Proving the ground-state spin of a seven-site cluster with 13 bonds as the repulsion varies

The seven sites have one orbital each, and the 13 bonds are 1–2–…–7, 1–7, 2–5, 2–6, 2–7, 3–7, 4–6 and 5–7. The Hamiltonian is H = −t Σ hᵢⱼ + Σ εᵢnᵢ + U Σ nᵢ↑nᵢ↓, where hᵢⱼ = Σσ (c†ᵢσ cⱼσ + h.c.) hops along a bond. Here t = 1, so energies are in units of t. The site energy εᵢ is 2 on sites 2 and 7, and 0 elsewhere.

E(S) is the finite model's lowest energy with nine electrons and total spin S. Which spin is lowest at each point of 3 ≤ U ≤ 12?

Lower bounds are rounded down, intervals where the spin is proved are rounded inwards, and those that contain a crossing outwards. Percentages come from the printed intervals.

The one-electron levels are −3.286, −0.689, −0.308, 0.828, 1, 3 and 3.456, so nine free electrons leave an open shell, with one in the orbital at 1. Values on a grid prove nothing in between, but each E is a minimum of functions linear in U, and so is concave. It therefore lies above the chord through any two lower bounds, between their points, and below the straight line ⟨H(U)⟩ of any one trial state, whose slope is that state's number of doubly occupied sites. The lower bounds below come from verified Cholesky factorizations (the numbers of multiplets are 490 for S = 1/2 and 224 for S = 3/2; 1.2 s in all), and the lines from the lowest state at each point, rounded upwards.

U | E(1/2) ≥ | line above E(1/2) | E(3/2) ≥ | line above E(3/2) | other spins ≥
3 | 3.3302 | −5.2375 + 2.856U | 3.7651 | −3.3297 + 2.365U | 6.0242
4 | 6.0709 | −3.0723 + 2.2859U | 6.0893 | −3.0538 + 2.2858U | 8.0242
4.5 | 7.2061 | −2.9425 + 2.2553U | 7.2235 | −2.9094 + 2.2518U | 9.0242
5 | 8.3267 | −2.8124 + 2.2279U | 8.3417 | −2.7664 + 2.2217U | 10.0242
6 | 10.5305 | −2.5592 + 2.1817U | 10.5375 | −2.4957 + 2.1723U | 12.0242
6.5 | 11.6164 | −2.439 + 2.1624U | 11.6185 | −2.3714 + 2.1524U | 13.0242
7 | 12.6933 | −2.3244 + 2.1455U | 12.6903 | −2.2555 + 2.1352U | 14.0242
8 | 14.8241 | −2.115 + 2.1174U | 14.8109 | −2.0489 + 2.1075U | 16.0242
10 | 19.0176 | −1.7764 + 2.0795U | 18.9862 | −1.7255 + 2.0712U | 20.0242
12 | 23.1517 | −1.5269 + 2.0566U | 23.1055 | −1.493 + 2.0499U | 24.0242

The lines above E(3/2) from U = 10 and 12 meet at U ≈ 10.9155, at a height of 20.8827. The nearest rival chord, under E(1/2), is at 20.9100 there and clears both ends too, so S = 3/2 on that whole interval. Between U = 6 and 5, the chord under E(3/2) minus the line −2.5592 + 2.1817U above E(1/2) goes from 0.0065 to −0.0076, which gives S = 1/2 from 6 down to 5.54. Between U = 7 and 6.5, the chord under E(1/2) minus the line −2.2555 + 2.1352U above E(3/2) goes from 0.0024 to −0.0069, which gives S = 3/2 from 7 down to 6.88. The points were chosen one at a time, each near the middle of a long stretch that was still open. Using every interval's chords and the lines from its two ends, they decide this much:

point added | proved | share of the range left open
3 and 12 | S = 1/2 on (3, 3.61); S = 3/2 on (11.7, 12) | 90%
8 | S = 1/2 on (3, 3.67); S = 3/2 on (7.94, 8.5) and (10.57, 12) | 70%
6 | S = 1/2 on (3, 3.72) and (5.92, 6.14); S = 3/2 on (7.67, 8.5) and (10.57, 12) | 64%
5 | S = 1/2 on (3, 3.76), (4.76, 5.45) and (5.54, 6.14); S = 3/2 on (7.67, 8.5) and (10.57, 12) | 52%
10 | S = 1/2 on (3, 3.76), (4.76, 5.45) and (5.54, 6.14); S = 3/2 on (7.67, 12) | 29%
7 | S = 1/2 on (3, 3.76), (4.76, 5.45) and (5.54, 6.22); S = 3/2 on (6.92, 12) | 20%
4.5 | S = 1/2 on (3, 3.78), (4.16, 5.45) and (5.54, 6.22); S = 3/2 on (6.92, 12) | 13%
6.5 | S = 1/2 on (3, 3.78), (4.16, 5.45) and (5.54, 6.6); S = 3/2 on (6.88, 12) | 8.3%
4 | S = 1/2 on (3, 5.45) and (5.54, 6.6); S = 3/2 on (6.88, 12) | 4.1%

The doublet and the quartet cross somewhere in 6.60 ≤ U ≤ 6.88. At U = 6.5 their lines' slopes are 2.1624 and 2.1524, so raising U favours the quartet.